Two-dimensional H in a strip of width 0.5 and in an electric field of 50: a lower bound from the local energy, built term by term

An electron moves in the xz plane at distance r from a nucleus of charge 1 fixed at the origin. An electric field of 50 is parallel to z. A hard wall confines it to −0.25 ≤ z ≤ 0.25. E is the ground-state energy. In atomic units
  H = −∇²/2 + V, with V = 50z − 1/r.
A large variational calculation gives E ≈ 13.1769 (computed). The task is to prove a lower bound without a basis set.

The configurations are |z| ≤ r with −0.25 ≤ z ≤ 0.25. The lowest state is unique and has no nodes, so it is a function of r and z. With Δ = ∇²,
  |∇r|² = 1, |∇z|² = 1, ∇r·∇z = z/r, Δr = 1/r, Δz = 0.

The local energy of φ = exp(−S) is
  W = Hφ/φ = V + ΔS/2 − |∇S|²/2.
For any state ψ of this form, integration by parts gives ⟨ψ|H − W|ψ⟩ = ∫|∇ψ − ψ∇φ/φ|²/2 ≥ 0, so E ≥ inf W (Barta's inequality). Here S must be finite inside the region. It may have cusps, but no kink across a line, which would add a delta function to W. W is concave in the coefficients of S, so optimizing them is a convex problem with one constraint for each configuration, and only a few constraints are active. Adding a multiple of f to S changes W at the rate Δf/2 − ∇S·∇f. It can raise the best bound by at most its coefficient times the sum of these rates, weighted by the active constraints' Lagrange multipliers. Limits are for ε → 0⁺. Where W diverges, the constraint is that its leading coefficient is not negative, and the rates are those of that coefficient. The rates use the printed coefficients. Multipliers and optimized values are only computed. The multipliers add up to 1, apart from those where W diverges, and negligible ones are left out. “Proved” means that W ≥ the bound, with its denominators cleared, was verified rigorously for all configurations by Bernstein subdivision. Proved bounds are rounded down, and the gaps and their percentages come from the bounds and E as printed.

Start with S = αr + βz + γ ln(0.25 + z) + δ ln(0.25 − z), for which
  W = (α − 2)/(2r) − α²/2 + 50z − γ/(2(0.25 + z)²) − δ/(2(0.25 − z)²) − (β + γ/(0.25 + z) − δ/(0.25 − z))²/2 − αz(β + γ/(0.25 + z) − δ/(0.25 − z))/r.
With δ = −0.8, γ = −1, β = 1.56 and α = 2, E ≥ 8.6 is proved, which leaves a gap of 4.6 to the computed E.
At the optimum, the active constraints are:
  (1) r = 0.122, z = −0.122 (along −z): multiplier 0.52
  (2) r = 0.11, z = 0.11 (along +z): multiplier 0.48
  (3) r = ε, z = 0 (at the origin, at 90° to +z): εW → α/2 − 1, multiplier 4
  (4) r = 0.25, z = ε − 0.25 (at the wall, along −z): ε²W → −γ²/2 − γ/2, multiplier 3.5
Constraint (1) lies on r = −z, where
  W = (2 − α)/(2z) + 50z − 8δ/(1 − 4z)² − γ/(2(0.25 + z)²) − (α − β + 4δ/(1 − 4z) − γ/(0.25 + z))²/2.

Each new term comes from a scan of simple ones, with constants sized from the variational wave function. Every candidate in turn is added, with all the coefficients roughly optimized, and one is picked by how much of the gap it closes, with a penalty for a long Δf. The other candidates shown are sampled afterwards, favouring those that gain, but leaving out any that beat it or nearly tie. Pairs of the candidates shown are tried too, though some may be skipped. A pair is kept only if it looks clearly better than those tried that include the term picked and have no tiny coefficient. The search also tries dropping a term that it added earlier, or changing any constant in it. These tries are reported only when they are adopted.

Round 1. About 50 candidates are tried for a term ηf, including these:
  f = 1/(0.05 + r + z), Δf = −1/(r(0.05 + r + z)²) + 4/(0.05 + r + z)³ + 4z/(r(0.05 + r + z)³).
  f = z⁴, Δf = 12z².
  f = ln(0.2 + r²), Δf = 20/(1 + 5r²)².
  f = z³/(0.1 + r)³, Δf = 6z/(0.1 + r)³ − 21z³/(r(0.1 + r)⁴) + 12z³/(0.1 + r)⁵.
  f = 1/(0.1 + r − z), Δf = −1/(r(0.1 + r − z)²) + 4/(0.1 + r − z)³ − 4z/(r(0.1 + r − z)³).
  f = z²/(0.02 + r²), Δf = 2/(0.02 + r²) − 12z²/(0.02 + r²)² + 8r²z²/(0.02 + r²)³.
  f = z², Δf = 2.
With all the coefficients optimized again:
  f | rates at (1), (2), (3), (4) | weighted sum | best η | bound
  1/(0.05 + r + z) | −1600, 320, −200, 0 | −1500 | −0.00055 | 9.0
  z⁴ | 0.045, 0.038, 0, 0 | 0.042 | 55 | 9.9
  ln(0.2 + r²) | 1.7, 2.2, 0, 0 | 1.9 | 0.33 | 9.1
  z³/(0.1 + r)³ | 21.9, −22.3, 0, 0 | 0.68 | no gain (meaning under about 1% of what is left to gain)
  1/(0.1 + r − z) | 170, −450, −50, 0 | −330 | −0.0026 | 9.1
  z²/(0.02 + r²) | −48, −49, 0, 0 | −48 | −0.071 | 11.1
  z² | −0.49, −0.43, 0, 0 | −0.46 | −2.2 | 9.2
Keep z²/(0.02 + r²), so that S = αr + βz + γ ln(0.25 + z) + δ ln(0.25 − z) + ηz²/(0.02 + r²).
With η = −0.07, δ = −0.89, γ = −1, β = 1.22 and α = 2.24, E ≥ 11 is proved, which leaves a gap of 2.2.
At the optimum, the active constraints are:
  (1) r = 0.097, z = −0.015 (at 99° to +z): multiplier 0.58
  (2) r = 0.144, z = −0.144 (along −z): multiplier 0.23
  (3) r = 0.167, z = 0.167 (along +z): multiplier 0.13
  (4) r = 0.044, z = 0.044 (along +z): multiplier 0.06
  (5) r = 0.25, z = ε − 0.25 (at the wall, along −z): ε²W → −γ²/2 − γ/2, multiplier 7.3
Constraint (3) lies on r = z, where
  W = (α − 2)/(2z) + 50z − 8δ/(1 − 4z)² − γ/(2(0.25 + z)²) + η/(0.02 + z²) − 6ηz²/(0.02 + z²)² + 4ηz⁴/(0.02 + z²)³ − (α + β − 4δ/(1 − 4z) + γ/(0.25 + z) + 2ηz/(0.02 + z²) − 2ηz³/(0.02 + z²)²)²/2.

Round 2. About 50 candidates are tried for a term ζf, including these:
  f = z/(0.2 + r²), Δf = −200z/(1 + 5r²)³.
  f = 1/(0.5 + r − z), Δf = −1/(r(0.5 + r − z)²) + 4/(0.5 + r − z)³ − 4z/(r(0.5 + r − z)³).
  f = ln(0.1 + r), Δf = 1/(r(0.1 + r)) − 1/(0.1 + r)².
  f = r² − z², Δf = 2. It makes ε²W → −2ζ² at r = 1/ε, z = 0, so ζ = 0.
  f = z⁴/(0.1 + r)², Δf = 12z²/(0.1 + r)² − 18z⁴/(r(0.1 + r)³) + 6z⁴/(0.1 + r)⁴.
  f = ln(0.2 + r²).
  f = z⁴.
With all the coefficients optimized again:
  f | rates at (1), (2), (3), (4), (5) | weighted sum | best ζ | bound
  z/(0.2 + r²) | 0.93, 40, −50, −24, 0 | 1.8 | 0.044 | 11.17
  1/(0.5 + r − z) | 2.0, 28, −12, −45, 0 | 3.3 | 0.027 | 11.17
  ln(0.1 + r) | 2.2, −27, −39, 26, 0 | −8.4 | −0.045 | 11.44
  z⁴/(0.1 + r)² | 0.034, −0.52, −1.5, 0.27, 0 | −0.28 | −0.26 | 11.18
  ln(0.2 + r²) | 7.1, −2.2, −9.3, 8.0, 0 | 2.9 | 0.14 | 11.46
  z⁴ | 0.0014, 0.029, −0.048, 0.010, 0 | 0.0018 | no gain
Keep ln(0.2 + r²), so that S = αr + βz + γ ln(0.25 + z) + δ ln(0.25 − z) + ηz²/(0.02 + r²) + ζ ln(0.2 + r²).
With ζ = 0.14, η = −0.08, δ = −0.88, γ = −1, β = 1.24 and α = 2.16, E ≥ 11.41 is proved, which leaves a gap of 1.8.
The search went further, but those steps are left out, as each gained little or was not proved.

In all, S = 2.16r + 1.24z − ln(0.25 + z) − 0.88 ln(0.25 − z) − 0.08z²/(0.02 + r²) + 0.14 ln(0.2 + r²)
gives E ≥ 11.41. The gap is 39% of the first one.